Two-dimensional H₂⁺ at a bond length of 1.5, odd in x: a lower bound from the local energy, built term by term

An electron moves in the xz plane around two fixed nuclei on the z axis: A, of charge 1, at z = −0.75, and B, of charge 1, at z = 0.75. Its distances are a from A and b from B. E is the lowest level that is odd in x. In atomic units, without the constant Coulomb energy between A and B,
  H = −∇²/2 + V, with V = −1/a − 1/b.
A large variational calculation gives E ≈ −0.715761 (computed), and the continuum for this symmetry starts at 0. The task is to prove a lower bound without a basis set.

Use the elliptic coordinates λ = 2(a + b)/3 and μ = 2(a − b)/3, and let p = λ² − μ², so that λ ≥ 1, −1 ≤ μ ≤ 1 and V = −8λ/(3p). The lowest state is unique and has no nodes beyond those that its symmetry forces, so it is χ times a function of λ and μ that is even in μ, where χ = x. As ∇²χ = 0, ∇²(χf) = χΔf, where Δf = ∇²f + 2∇χ·∇f/χ. Then
  |∇λ|² = 16(λ² − 1)/(9p), |∇μ|² = 16(1 − μ²)/(9p), ∇λ·∇μ = 0, Δλ = 16λ/(3p), Δμ = −16μ/(3p).

The local energy of φ = χ exp(−S) is
  W = Hφ/φ = V + ΔS/2 − |∇S|²/2.
For any state ψ of this form, integration by parts gives ⟨ψ|H − W|ψ⟩ = ∫|∇ψ − ψ∇φ/φ|²/2 ≥ 0, so E ≥ inf W (Barta's inequality). Here S must be finite inside the region. It may have cusps, but no kink across a line, which would add a delta function to W. W is concave in the coefficients of S, so optimizing them is a convex problem with one constraint for each configuration, and only a few constraints are active. Adding a multiple of f to S changes W at the rate Δf/2 − ∇S·∇f. It can raise the best bound by at most its coefficient times the sum of these rates, weighted by the active constraints' Lagrange multipliers. Limits are for ε → 0⁺. Where W diverges, the constraint is that its leading coefficient is not negative, and the rates are those of that coefficient. The rates use the printed coefficients. Multipliers and optimized values are only computed. The multipliers add up to 1, apart from those where W diverges, and negligible ones are left out. “Proved” means that W ≥ the bound, with its denominators cleared, was verified rigorously for all configurations by Bernstein subdivision. Proved bounds are rounded down, and the gaps and their percentages come from the bounds and E as printed.

Start with S = αλ, for which
  W = −8α²(λ² − 1)/(9p) + 8(α − 1)λ/(3p).
With α = 1, E ≥ −0.889 is proved, which leaves a gap of 0.17 to the computed E.
At the optimum, the active constraints are:
  (1) λ = 6, μ = 1 (on the axis, 3.8 from B): W = −8α²/9 + 16α/35 − 16/35, multiplier 1
  (2) λ = 1 + ε, μ = 1 (at B): εW → 4α/3 − 4/3, multiplier 0.99

Each new term comes from a scan of simple ones, with constants sized from the variational wave function. Every candidate in turn is added, with all the coefficients roughly optimized, and one is picked by how much of the gap it closes, with a penalty for a long Δf. The other candidates shown are sampled afterwards, favouring those that gain, but leaving out any that beat it or nearly tie. Pairs of the candidates shown are tried too, though some may be skipped. A pair is kept only if it looks clearly better than those tried that include the term picked and have no tiny coefficient. The search also tries dropping a term that it added earlier, or changing any constant in it. These tries are reported only when they are adopted.

Round 1. About 30 candidates are tried for a term βf, including these:
  f = λ/(10 + λ), Δf = (48λ/(10 + λ) + 16(2 − 5λ²)/(10 + λ)² + 32(λ³ − λ)/(10 + λ)³)/(9p).
  f = λ/(3 + λ), Δf = (48λ/(3 + λ) + 16(2 − 5λ²)/(3 + λ)² + 32(λ³ − λ)/(3 + λ)³)/(9p).
  f = μ², Δf = 32(1 − 4μ²)/(9p).
  f = μ²/λ, Δf = 16(2/λ − 2μ²/λ³ − 9μ²/λ)/(9p).
With all the coefficients optimized again:
  f | rates at (1), (2) | weighted sum | best β | bound
  λ/(10 + λ) | −0.056, 0.11 | 0.053 | no gain (meaning under about 1% of what is left to gain)
  λ/(3 + λ) | −0.056, 0.25 | 0.19 | no gain
  μ² | −0.15, −2.7 | −2.8 | −0.11 | −0.731
  μ²/λ | 0.020, −4 | −3.9 | −0.22 | −0.779
Keep μ², so that S = αλ + βμ².
With β = −0.105 and α = 0.85, E ≥ −0.7307 is proved, which leaves a gap of 0.015.
At the optimum, the active constraint is:
  (1) λ = 2.22, μ = 0.52 (1.3 from B): multiplier 1

Round 2. About 25 candidates are tried for a term γf, including these:
  f = μ²/λ.
  f = 1/λ, Δf = −16(2/λ³ + 1/λ)/(9p).
  f = ln(λ), Δf = 16(1/λ² + 2)/(9p).
  f = λμ², Δf = 16λ(2 − 5μ²)/(9p).
  f = ln(3 − μ²), Δf = (32(4μ² − 1)/(3 − μ²) + 64(μ⁴ − μ²)/(3 − μ²)²)/(9p).
  f = 1/λ², Δf = −32/(3λ⁴p).
  f = λ/(3 + λ).
With all the coefficients optimized again:
  f | rate at (1) | best γ | bound
  μ²/λ | 0.037 | 0.026 | −0.7297
  1/λ | 0.14 | 0.055 | −0.7235
  ln(λ) | −0.15 | −0.077 | −0.7195
  λμ² | 0.00012 | no gain
  ln(3 − μ²) | −0.020 | −0.022 | −0.7302
  1/λ² | 0.19 | 0.025 | −0.7262
  λ/(3 + λ) | −0.032 | −0.44 | −0.7171
Keep λ/(3 + λ), so that S = αλ + βμ² + γλ/(3 + λ).
With γ = −0.44, β = −0.103 and α = 0.8893, E ≥ −0.71717 is proved, which leaves a gap of 0.0014.
At the optimum, the active constraints are:
  (1) λ = 1.84, μ = 0.52 (0.99 from B): multiplier 0.71
  (2) λ = 5.8, μ = 0.5 (4.0 from B): multiplier 0.29

Round 3. About 25 candidates are tried for a term δf, including these:
  f = ln(3 + λ² − μ²), Δf = (64(λ² − μ² − λ⁴ + μ⁴)/(3 + λ² − μ²)² − 64(1 − 2λ² − 2μ²)/(3 + λ² − μ²))/(9p).
  f = ln(3 − μ²).
  f = ln(1 + μ²), Δf = (32(1 − 4μ²)/(1 + μ²) + 64(μ⁴ − μ²)/(1 + μ²)²)/(9p).
  f = μ²/(1 + λ), Δf = (32(1 − 4μ²)/(1 + λ) − 48λμ²/(1 + λ)² + 32μ²(λ² − 1)/(1 + λ)³)/(9p).
  f = ln(λ).
  f = 1/(2 + μ) + 1/(2 − μ), Δf = 128(13μ² − 4)/(9(λ² − μ²)(μ² − 4)³).
  f = ln(λ² + μ²), Δf = 64(1 + λ² + μ²)/(9(λ² + μ²)²).
With all the coefficients optimized again:
  f | rates at (1), (2) | weighted sum | best δ | bound
  ln(3 + λ² − μ²) | 0.24, −0.38 | 0.060 | 0.013 | −0.71667
  ln(3 − μ²) | −0.030, −0.0041 | −0.022 | −0.021 | −0.71668
  ln(1 + μ²) | −0.14, −0.0095 | −0.10 | −0.0054 | −0.71667
  μ²/(1 + λ) | 0.0012, 0.0077 | 0.0031 | no gain
  ln(λ) | 0.039, −0.21 | −0.033 | −0.023 | −0.71642
  1/(2 + μ) + 1/(2 − μ) | 0.035, 0.0042 | 0.026 | 0.018 | −0.71669
  ln(λ² + μ²) | 0.11, −0.41 | −0.041 | −0.0065 | −0.71686
Keep ln(λ), so that S = αλ + βμ² + γλ/(3 + λ) + δ ln(λ).
With δ = −0.023, γ = −0.342, β = −0.103 and α = 0.8884, E ≥ −0.71644 is proved, which leaves a gap of 0.00068.
At the optimum, the active constraints are:
  (1) λ = 1.84, μ = 0.52 (0.99 from B): multiplier 0.54
  (2) λ = 3.85, μ = 0.52 (2.5 from B): multiplier 0.44
  (3) λ = 1, μ = 0.52 (between A and B, 0.36 from B): multiplier 0.02
Constraint (3) lies on λ = 1, where
  W = 16β/9 − 32β²μ²/9 + (16α + 3γ + 16δ − 16)/(6(1 − μ²)) − 16βμ²/(3(1 − μ²)).

Round 4. About 20 candidates are tried for a term ηf, including these:
  f = μ⁴, Δf = 64(μ² − 2μ⁴)/(3p).
  f = μ⁴/λ², Δf = 32(2μ²/λ² − μ⁴/λ⁴ − 4μ⁴/λ²)/(3p).
  f = ln(1 + μ²).
  f = μ⁶, Δf = 32(5μ⁴ − 8μ⁶)/(3p).
With all the coefficients optimized again:
  f | rates at (1), (2), (3) | weighted sum | best η | bound
  μ⁴ | 0.45, 0.096, 1.9 | 0.32 | 0.0017 | −0.71584
  μ⁴/λ² | 0.15, 0.010, 1.4 | 0.11 | 0.0013 | −0.71628
  ln(1 + μ²) | −0.14, −0.030, −0.60 | −0.10 | −0.0054 | −0.71595
  μ⁶ | 0.37, 0.078, 1.6 | 0.27 | 0.0011 | −0.71615
Keep μ⁴, so that S = αλ + βμ² + γλ/(3 + λ) + δ ln(λ) + ημ⁴.
With η = 0.00174, δ = −0.0236, γ = −0.3408, β = −0.10327 and α = 0.88793, E ≥ −0.715849 is proved, which leaves a gap of 0.000088.

In all, S = 0.88793λ − 0.10327μ² − 0.3408λ/(3 + λ) − 0.0236 ln(λ) + 0.00174μ⁴
gives E ≥ −0.715849. The gap is 0.051% of the first one, and 0.012% of the binding energy. Optimized, all the terms give −0.715845, and leaving out one that was added earlier would give:
  without μ²: −0.762
  without λ/(3 + λ): −0.7189
  without ln(λ): −0.71656